A quantum dot of eleven unit cubes in two layers

Layer 1:
A · · ·
B · · ·
C D E F

Layer 2:
· · · ·
G H · ·
I J K ·

Layers are stacked along z, with x to the right and y up the page. Bound the lowest eigenvalue λ of the continuum −∇² in the union of A to K, with ψ = 0 on its surface. Which shared faces matter most to the lower bound?

Bounds are rounded outwards (lower ones down, upper ones up). Gaps and losses come from the printed bounds.

Enlarging the dot lowers λ, so the enclosing 4×3×2 box gives λ ≥ π²(1/16 + 1/9 + 1/4) ≥ 4.180. The ball of the same volume 11, with a radius just under 1.3797, lies lower too (Faber–Krahn), so λ ≥ π²/1.3797² ≥ 5.184. Along a wall-to-wall chord of length ℓ, the kinetic energy is at least π²/ℓ² per unit probability. Summed over the axis-parallel chords through a point, 1/ℓ² is 1/16 + 1/9 + 1/4 = 61/144 in C; 1/9 + 1/4 + 1/4 = 11/18 in I and J; 1/4 + 1/4 + 1/4 = 3/4 in G; 1/16 + 1/4 + 1 = 21/16 in D and E; 1/9 + 1/4 + 1 = 49/36 in B and K; 1/4 + 1/4 + 1 = 3/2 in H; and no less in A and F. So λ ≥ 61π²/144 ≥ 4.180.

A plane section, which costs at least its own lowest level (certified separately), can replace two of the chords. Each cube then pays for its section and for the chord normal to it.

normal | sections and their lower bounds | a cheapest cube | λ ≥
x | ABCGI 4.69; DHJ 9.58; EK 12.33; F 19.73 | C: 4.69 + π²/16 | 5.30
y | CDEFIJK 3.49; BGH 9.58; A 19.73 | C: 3.49 + π²/9 | 4.58
z | GHIJK 4.69; ABCDEF 9.15 | G: 4.69 + π²/4 | 7.15

The inscribed 3×1×2 box CDEIJK gives λ ≤ 49π²/36 ≤ 13.44. A better trial state mixes the normalized ground states of four boxes, each extended by zero: u₁ on CDEIJK (3×1×2, level 13.44), u₂ on BCGI (1×2×2, level 14.81), u₃ on GHIJ (2×2×1, level 14.81) and u₄ on CDEF (4×1×1, level 20.36). Where they overlap, (∫uᵢuⱼ, ∫∇uᵢ·∇uⱼ) is (0.214, 1.30) for u₁u₂; (0.291, 1.77) for u₁u₃; (0.535, 6.92) for u₁u₄; (0.360, 2.67) for u₂u₃; (0.0865, 0.480) for u₂u₄. These are rounded to the safe side, and ψ = 10u₁ + 7u₂ + 8u₃ − u₄ has ∫ψ² ≥ 318.929 and ∫|∇ψ|² ≤ 3657.01, so λ ≤ 11.47.

Hersch's method gives each shared face its own number p, and adds p∫ψ² over that face to the energy on one side and −p∫ψ² on the other, which changes nothing in total. Each cube then separates into intervals with these Robin coefficients at their ends (∞ at walls), and λ is at least the lowest cube's level. The table gives each interval's two coefficients and its ground state, with rounded constants and coordinates measured within the cube, and adds up the exact levels, each rounded down.

cube | x ends: ground state | y | z | level ≥
A | (∞, ∞): sin(πx) | (−3.2, ∞): sinh(3.19(1−y)) | (∞, ∞): sin(πz) | 9.86 − 10.18 + 9.86 = 9.54
B | (∞, ∞): sin(πx) | (−1, 3.2): sinh(0.766(1−y) + 0.24) | (∞, −0.9): sin(0.542z) | 9.86 − 0.59 + 0.29 = 9.56
C | (∞, 0.7): sin(1.92x) | (∞, 1): sin(2.03y) | (∞, −0.4): sin(1.26z) | 3.68 + 4.11 + 1.59 = 9.38
D | (−0.7, 1.4): sinh(0.477(1−x) + 0.36) | (∞, ∞): sin(πy) | (∞, −1.1): sinh(0.553z) | −0.23 + 9.86 − 0.31 = 9.32
E | (−1.4, 3.2): sinh(1.32(1−x) + 0.44) | (∞, ∞): sin(πy) | (∞, −0.5): sin(1.17z) | −1.75 + 9.86 + 1.35 = 9.46
F | (−3.2, ∞): sinh(3.19(1−x)) | (∞, ∞): sin(πy) | (∞, ∞): sin(πz) | −10.18 + 9.86 + 9.86 = 9.54
G | (∞, 0.8): sin(1.96x) | (−0.4, ∞): sin(1.26(1−y)) | (0.9, ∞): sin(1.99(1−z)) | 3.83 + 1.59 + 3.97 = 9.39
H | (−0.8, ∞): sin(0.759(1−x)) | (−1.3, ∞): sinh(0.978(1−y)) | (∞, ∞): sin(πz) | 0.57 − 0.96 + 9.86 = 9.47
I | (∞, 0.3): sin(1.74x) | (∞, 0.4): sin(1.79y) | (0.4, ∞): sin(1.79(1−z)) | 3.03 + 3.20 + 3.20 = 9.43
J | (−0.3, 2): sin(0.831(1−x) + 0.39) | (∞, 1.3): sin(2.12y) | (1.1, ∞): sin(2.06(1−z)) | 0.68 + 4.49 + 4.24 = 9.41
K | (−2, ∞): sinh(1.92(1−x)) | (∞, ∞): sin(πy) | (0.5, ∞): sin(1.84(1−z)) | −3.67 + 9.86 + 3.37 = 9.56

Hence λ ≥ 9.32, set by D, which beats the planes' 7.15. Subdividing tightens this. Each row below uses the optimal p on its grid for the lower bound, and Rayleigh–Ritz with piecewise triquadratic functions for the upper one. Graded parts grow as 1:3:5 from both ends.

parts per side | numbers p | functions | lower | upper | gap/upper | time
1 | 14 | 29 | 9.43 | 10.63 | 11% | 20 ms
2 equal | 188 | 435 | 9.68 | 10.39 | 6.8% | 60 ms
4 equal | 1808 | 4487 | 9.96 | 10.30 | 3.3% | 0.5 s
4 graded | 1808 | 4487 | 10.04 | 10.28 | 2.3% | 0.5 s
6 graded | 6444 | 16379 | 10.14 | 10.27 | 1.3% | 3.0 s

The undivided cubes give 9.438 with optimal p. Here one face at a time is held at p = 0, a plain Neumann cut, and the others are re-optimized.

face | size of its best p | λ ≥ | loss
H–J | 1.32 | 8.948 | 0.490
D–J | 1.01 | 9.095 | 0.343
J–K | 2.04 | 9.179 | 0.259
B–C | 1.03 | 9.240 | 0.198
B–G | 0.92 | 9.260 | 0.178
G–H | 0.80 | 9.294 | 0.144
C–D | 0.78 | 9.304 | 0.134
C–I | 0.45 | 9.356 | 0.082
A–B | 3.22 | 9.370 | 0.068
G–I | 0.40 | 9.373 | 0.065
D–E | 1.39 | 9.386 | 0.052
I–J | 0.25 | 9.408 | 0.030
E–F | 3.22 | 9.432 | 0.006
E–K | 0.53 | 9.433 | 0.005

The largest p, 3.22 at A–B (tied with one other), isn't the most needed: its two cubes hold 5.7% of the best trial state, and those of H–J hold 28%.